Interstitial ordering on the stacked triangular lattice, with V₁, V₂, W₁ and W₂

The infinite stacked triangular lattice consists of the integer points (x, y, z), with metric R² = x² + xy + y² + 2z². Each site has an occupation n = 0 or 1, and H = Σ V nᵢnⱼ + Σ W nᵢnⱼnₖ, counting each pair once, with couplings labelled by symmetry class. The particles model guest atoms in the galleries of a layered host, ignoring any lower symmetry of the host. W₁ acts on every image of the equilateral triangle (0,0,0), (1,0,0), (0,1,0) (2 per site). W₂ acts on every image of the triangle (0,0,0), (1,0,0), (1,1,0) (6 per site).

class | R² | example | pairs per site
1 | 1 | (0,0,0) to (1,0,0) | 3
2 | 2 | (0,0,0) to (0,0,1) | 1

Bound the least energy per site E₀ at each filling θ from 0 to 1, for (V₁, V₂, W₁, W₂) = (8, 6, 4, −1), (5, −1, −1, −1), (5, 3, −2, 1), (4, −2, −1, 1) and (3, −1, −2, 1).

With spatial averages θ = ⟨n⟩, P = ⟨nᵢnⱼ⟩ and T = ⟨nᵢnⱼnₖ⟩, the energy per site is E = 3V₁P₁ + V₂P₂ + 2W₁T₁ + 6W₂T₂. An inequality that holds in every state of a small cluster can be averaged over all the cluster's symmetry images. That makes it a linear constraint on these moments in any configuration, periodic or not. Below, a, b, c, … are the values on a cluster's sites, in order, and brackets give the classes of their pairs. Coexisting domains of two structures attain the chord between their points (θ, E). Kanamori's method proves a chord to be E₀ by writing E minus the chord as a sum of nonnegative terms.

For (8, 6, 4, −1), E = 24P₁ + 6P₂ + 8T₁ − 6T₂. A search of periodic cells suggests these structures, with moments (θ, P₁, P₂, T₁, T₂):
I: the empty lattice; (0, 0, 0, 0, 0); E = 0
II: particles only where x − y − z ≡ 0 mod 3 (3-site cell); (1/3, 0, 0, 0, 0); E = 0
III: particles only where 2x − 2y + 3z ≡ 0, 1, 2 mod 6 (6-site cell); (1/2, 1/6, 0, 0, 1/6); E = 3
IV: vacancies only where x − y − z ≡ 0 mod 3 (3-site cell); (2/3, 1/3, 1/3, 0, 1/3); E = 8
V: the full lattice; (1, 1, 1, 1, 1); E = 32

On the triangle a (0,0,0), b (1,0,0), c (1,1,0) [ab, bc in class 1; abc in T₂], ⟨ab(1−c) + bc(1−a)⟩ = 2P₁ − 2T₂, so L₁ = P₁ − T₂ ≥ 0.
Chord I–II is exact, as E = 6L₁ + 18P₁ + 6P₂ + 8T₁ ≥ 0.
On the equilateral triangle a (0,0,0), b (1,0,0), c (0,1,0) [all pairs in class 1; abc in T₁], L₂ = ⟨(1−a)(1−b)(1−c)⟩ = 1 − 3θ + 3P₁ − T₁ ≥ 0.
Chord II–III is exact, as E − (18θ − 6) = 6L₁ + 6L₂ + 6P₂ + 14T₁ ≥ 0.
On (0,0,0), (0,0,1) [in class 2], L₃ = ⟨(1−a)(1−b)⟩ = 1 − 2θ + P₂ ≥ 0.
Chord III–IV is exact, as E − (30θ − 12) = 6L₁ + 6L₂ + 6L₃ + 14T₁ ≥ 0.
On the sites of L₂, ⟨a(1−b)(1−c) + b(1−a)(1−c) + c(1−a)(1−b)⟩ = 3θ − 6P₁ + 3T₁, so L₄ = θ − 2P₁ + T₁ ≥ 0.
Chord IV–V is exact, as E − (72θ − 40) = 6L₁ + 34L₂ + 6L₃ + 42L₄ ≥ 0.

So at chemical potential μ the ground state has θ = 1/3 for 0 < μ < 18, θ = 1/2 for 18 < μ < 30 and θ = 2/3 for 30 < μ < 72. A linear program at fixed θ also bounds E₀, starting from the range that the one-site moment leaves each term alone (Fréchet's inequalities). The table gives its bound at the θ of II, III and IV as larger clusters are admitted, and the worst gap there, relative to the 160/27 by which IV beats a random arrangement with the same θ, which has E = 376/27.

θ | 1/3 | 1/2 | 2/3 | gap
each term alone (Fréchet) | −2 | −3 | 6 | 101%
plus L on ≤ 3 sites | 0 | 3 | 8 | 0

For (5, −1, −1, −1), E = 15P₁ − P₂ − 2T₁ − 6T₂. The candidates are:
I: θ = 0, E = 0
VI: particles only where x − y ≡ 0 mod 3 (3-site cell); (1/3, 0, 1/3, 0, 0); E = −1/3
VII: vacancies only where x − y ≡ 0 mod 3 (3-site cell); (2/3, 1/3, 2/3, 0, 1/3); E = 7/3
V: θ = 1, E = 6

On the sites of L₃, L₅ = ⟨b(1−a)⟩ = θ − P₂ ≥ 0.
On the sites of L₂, ⟨ab(1−c) + ac(1−b) + bc(1−a)⟩ = 3P₁ − 3T₁, so L₆ = P₁ − T₁ ≥ 0.
Chord I–VI is exact, as E + θ = 6L₁ + L₅ + 2L₆ + 7P₁ ≥ 0.
Chord VI–VII is exact, as E − (8θ − 3) = 6L₁ + 3L₂ + L₅ + T₁ ≥ 0.
Chord VII–V is exact, as E − (11θ − 5) = 6L₁ + 5L₂ + 3L₄ + L₅ ≥ 0.
So θ = 1/3 for −1 < μ < 8 and θ = 2/3 for 8 < μ < 11. At θ = 1/3 the linear program's bound, with Fréchet's inequalities always kept, drops from −1/3 to −7/3 without L₁. No other single L matters there.

For (5, 3, −2, 1), E = 15P₁ + 3P₂ − 4T₁ + 6T₂. The candidates are:
I: θ = 0, E = 0
II: θ = 1/3, E = 0
VIII: particles only where y + z ≡ 0 mod 2 (2-site cell); (1/2, 1/6, 0, 0, 0); E = 5/2
IX: vacancies only at (0,0,0), with periods (1,0,1), (1,0,−1), (0,2,0) (4-site cell); (3/4, 1/2, 1/2, 1/4, 1/4); E = 19/2
V: θ = 1, E = 20

Chord I–II is exact, as E = 4L₆ + 11P₁ + 3P₂ + 6T₂ ≥ 0.
Chord II–VIII is exact, as E − (15θ − 5) = 5L₂ + 3P₂ + T₁ + 6T₂ ≥ 0.
On the centred triangle a (1,−1,0), b (−1,0,0), c (0,0,0), d (0,1,0) [ac, bc, cd in class 1; abc, acd, bcd in T₂], L₇ = ⟨abcd + c(1−a)(1−b)(1−d)⟩ = θ − 3P₁ + 3T₂ ≥ 0.
On the rhombus a (0,0,0), b (1,0,0), c (0,1,0), d (1,1,0) [ab, ac, bc, bd, cd in class 1; abc, bcd in T₁; abd, acd in T₂], ⟨2abcd + b(1−a)(1−c)(1−d) + c(1−a)(1−b)(1−d)⟩ = 2θ − 6P₁ + 4T₁ + 2T₂, so L₈ = θ − 3P₁ + 2T₁ + T₂ ≥ 0.
Chord VIII–IX is exact, as E − (28θ − 23/2) = (17/2)L₂ + 3L₃ + (5/4)L₇ + (9/4)L₈ ≥ 0.
On the sites of L₁, L₉ = ⟨b(1−a)(1−c)⟩ = θ − 2P₁ + T₂ ≥ 0.
Chord IX–V is exact, as E − (42θ − 22) = 19L₂ + 3L₃ + 15L₄ + 6L₉ ≥ 0.
So θ = 1/3 for 0 < μ < 15, θ = 1/2 for 15 < μ < 28 and θ = 3/4 for 28 < μ < 42. At θ = 1/2 the linear program's bound drops from 5/2 to 0 without L₂. No other single L matters there.

For (4, −2, −1, 1), E = 12P₁ − 2P₂ − 2T₁ + 6T₂. The candidates are:
I: θ = 0, E = 0
VI: θ = 1/3, E = −2/3
X: particles only where y ≡ 0 mod 2 (2-site cell); (1/2, 1/6, 1/2, 0, 0); E = 1
XI: vacancies only at (0,0,0), with periods (0,0,1), (2,0,0), (0,2,0) (4-site cell); (3/4, 1/2, 3/4, 1/4, 1/4); E = 11/2
V: θ = 1, E = 14

Chord I–VI is exact, as E + 2θ = 2L₅ + 2L₆ + 10P₁ + 6T₂ ≥ 0.
Chord VI–X is exact, as E − (10θ − 4) = 4L₂ + 2L₅ + 2T₁ + 6T₂ ≥ 0.
Chord X–XI is exact, as E − (18θ − 8) = 8L₂ + 2L₅ + L₇ + 3L₈ ≥ 0.
Chord XI–V is exact, as E − (34θ − 20) = 20L₂ + 18L₄ + 2L₅ + 6L₉ ≥ 0.
So θ = 1/3 for −2 < μ < 10, θ = 1/2 for 10 < μ < 18 and θ = 3/4 for 18 < μ < 34. At θ = 1/2 the linear program's bound drops from 1 to −1 without L₂. No other single L matters there.

For (3, −1, −2, 1), E = 9P₁ − P₂ − 4T₁ + 6T₂. The candidates are:
I: θ = 0, E = 0
VI: θ = 1/3, E = −1/3
XII: particles only at (0,0,0), (3,0,0), (1,1,0), (3,1,0), (0,2,0), (1,2,0), (2,3,0), with periods (0,0,1), (4,0,0), (0,4,0) (16-site cell); (7/16, 1/8, 7/16, 1/16, 0); E = 7/16
X: θ = 1/2, E = 1
XI: θ = 3/4, E = 17/4
V: θ = 1, E = 10

Chord I–VI is exact, as E + θ = L₅ + 4L₆ + 5P₁ + 6T₂ ≥ 0.
On the rhombus a (0,0,0), b (1,0,0), c (0,1,0), d (1,1,0) [bc in class 1; abc, bcd in T₁; abd, acd in T₂], ⟨abd(1−c) + acd(1−b) + 2bc(1−a)(1−d)⟩ = 2P₁ − 4T₁ + 2T₂, so L₁₀ = P₁ − 2T₁ + T₂ ≥ 0.
Chord VI–XII is exact, as E − ((37/5)θ − 14/5) = (14/5)L₂ + L₅ + (3/5)L₁₀ + (27/5)T₂ ≥ 0.
On a (2,−1,0), b (0,0,0), c (1,0,0), d (2,0,0), e (3,0,0), f (0,1,0), g (1,1,0), k (2,1,0), l (−1,2,0), m (0,2,0), o (1,2,0), p (2,2,0), r (0,3,0), add these lines, whose means follow the arrows:
  −4(c + d + f + g + k + m + o) → −28θ
  3(cd + cf + dk + fm + ko + mo) + cg + dg + fg + gk + gm + go → 24P₁
  ck + cm + df + do + fo + km − (ab + ae + bl + ep + lr + pr) → 0, in a further class 3′, with R² = 3
  −(acd + bcf + cdg + cfg + dek + dgk + fgm + flm + gko + gmo + kop + mor) → −12T₁
  2(abc + ade + bfl + ekp + lmr + opr) + acg + adg + bcg + bfg + deg + egk + fgl + gkp + glm + gmr + gop + gor − (cdf + cdk + cfm + dko + fmo + kmo) → 18T₂
Over 2¹³ states the least sum is −10, so L₁₁ = 5 − 14θ + 12P₁ − 6T₁ + 9T₂ ≥ 0.
Chord XII–X is exact, as E − (9θ − 7/2) = L₂ + L₅ + (1/2)L₁₁ + (3/2)T₂ ≥ 0.
Chord X–XI is exact, as E − (13θ − 11/2) = (11/2)L₂ + L₅ + (7/4)L₇ + (3/4)L₈ ≥ 0.
Chord XI–V is exact, as E − (23θ − 13) = 13L₂ + 9L₄ + L₅ + 6L₉ ≥ 0.
So θ = 1/3 for −1 < μ < 37/5, θ = 7/16 for 37/5 < μ < 9, θ = 1/2 for 9 < μ < 13 and θ = 3/4 for 13 < μ < 23.

The searches whose results were kept took 0.9 s.